A one-dimensional cluster A₂BC with contact forces

The real line holds two bosons A of mass 1, one particle B of mass 1 and one particle C of mass 1. H = Σpᵢ²/2mᵢ + Σgᵢⱼδ(xᵢ − xⱼ) over six pairs (ħ = 1), where g(AA) = −1, g(AB) = 1, g(AC) = −4 and g(BC) = −4. Is A₂BC stable, and where is the bottom E of its spectrum?

Decimal bounds, including those on the margin of stability, are rounded outwards (lower ones down, upper ones up). Percentages come from the printed bounds.

A pair of reduced mass μ has the cusp exp(−κ|x|), with κ = −μg: κ(AA) = 1 × 1/2 = 1/2, κ(AB) = −1 × 1/2 = −1/2, κ(AC) = 4 × 1/2 = 2 and κ(BC) = 4 × 1/2 = 2. So A₂ is bound at −½ × 1/2 × 1 = −1/4, AC is bound at −½ × 2 × 4 = −4 and BC is bound at −½ × 2 × 4 = −4.

Hall–Post: the internal kinetic energy is the sum of the pairs' relative ones with weights (mᵢ + mⱼ)/4, and each weight divides that pair's energy. Dropping the AB repulsion leaves E ≥ −(1/4)/(1/2) − 2 × 4/(1/2) − 4/(1/2) = −49/2 = −24.5000.

Barta: E is at least the least Hψ/ψ of any positive ψ. The product ψ of the six cusps cancels every δ, and decays in each gap at the rate a = Σκ of the pairs spanning it. With vᵢ = −∂ᵢ ln ψ/mᵢ, the six orderings up to reflection have
ordering | a | v | Hψ/ψ = −Σ½mv² | probability
AABC | 2, 3, 6 | −2, −1, −3, 6 | −2 − 1/2 − 9/2 − 18 = −25 | 1/16
AACB | 2, 3, 1 | −2, −1, 2, 1 | −2 − 1/2 − 2 − 1/2 = −5 | 3/8
ABAC | 2, 4, 6 | −2, −2, −2, 6 | −2 − 2 − 2 − 18 = −24 | 3/64
ABCA | 2, 4, 2 | −2, −2, 2, 2 | −2 − 2 − 2 − 2 = −8 | 9/64
ACAB | 2, 4, 1 | −2, −2, 3, 1 | −2 − 2 − 9/2 − 1/2 = −9 | 9/32
BAAC | 1, 4, 6 | −1, −3, −2, 6 | −1/2 − 9/2 − 2 − 18 = −25 | 3/32
The least value, in AABC and BAAC, proves E ≥ −25. The probabilities go as 1/Πa, and averaging gives E ≤ −169/16 = −10.5625.

The v need not be a gradient. Squaring ∂ᵢ + mᵢvᵢ proves E ≥ −max Σ½mv² whenever the separation speeds of two neighbours, before and after their exchange, add up to at least −2g: 2 for AA, −2 for AB, 8 for AC and 8 for BC. The optimum rounds to this, with v reversed and negated in mirror images.
ordering | v | Σ½mv²
AABC | −1.43, −0.43, −2.36, 4.23 | 12.84615
AACB | −2.96, −1.96, 1.76, 3.17 | 12.87485
ABAC | −1.18, −1.57, −1.64, 4.38 | 12.86565
ABCA | −2.32, −2.55, 1.45, 3.43 | 12.87615
ACAB | −3.51, −1.09, 3.19, 1.42 | 12.85035
BAAC | −0.69, −2.3, −1.3, 4.28 | 12.88725
In ACAB, for instance, AC has 2.42 + 5.58 = 8 with CAAB, CA has 4.28 + 3.72 = 8 with AACB and AB has −1.77 − 0.23 = −2 with ACBA. Hence E ≥ −12.88725.

For an upper bound, let the rate in a gap depend freely on the two groups that it separates: a = 2.6 for A–ABC, 1.8 for B–A₂C, 5.1 for C–A₂B, 3.8 for A₂–BC and 4.3 for AB–AC.
ordering | probability, rounded to sum to 1 | v | Σ½mv² | contacts Σga
AABC | 0.0978 | −2.6, −1.2, −1.3, 5.1 | 17.95 | −2.6 + 3.8 − 20.4 = −19.2
AACB | 0.2769 | −2.6, −1.2, 2, 1.8 | 7.720 | −2.6 − 15.2 − 7.2 = −25
ABAC | 0.0864 | −2.6, −1.7, −0.8, 5.1 | 18.15 | 2.6 + 4.3 − 20.4 = −13.5
ABCA | 0.1694 | −2.6, −1.7, 1.7, 2.6 | 9.650 | 2.6 − 17.2 − 10.4 = −25
ACAB | 0.2447 | −2.6, −1.7, 2.5, 1.8 | 9.570 | −10.4 − 17.2 + 1.8 = −25.8
BAAC | 0.1248 | −1.8, −2.5, −0.8, 5.1 | 18.07 | 1.8 − 4.3 − 20.4 = −22.9
The unrounded entries give E ≤ −11.6815, and sums of 3, 8 and 24 such functions, with identical particles told apart and then symmetrized, give −11.8121, −11.9886 and −12.0436 (1.4 s).

Against E ≤ −12.0436, relative gaps are 103% for Hall–Post, 108% for Barta and 6.8% for the unrounded v, whose bound is −12.8665 (20 ms). Dropping the AB repulsion lowers that to −14.806. Uncertified, the optimum's multipliers (and the trial state) give probability 0.206 (0.249) to AACB, 0.220 (0.233) to ACAB and 0.134 (0.165) to ABCA, the trial state's three likeliest orderings, while ⟨δ⟩ is 1.37 (1.48) for AA, 0.72 (0.97) for AB, 2.25 (2.17) for AC and 1.96 (1.80) for BC.

The same bound on the fragments gives thresholds of at least −9.8386 for B + A₂C, at least −7.6951 for A + ABC, −17/4 for A₂ + BC, −4 for AB + AC and at least −0.2500 for C + A₂B. So A₂BC is stable, by at least 2.2050, or about 18% of |E|.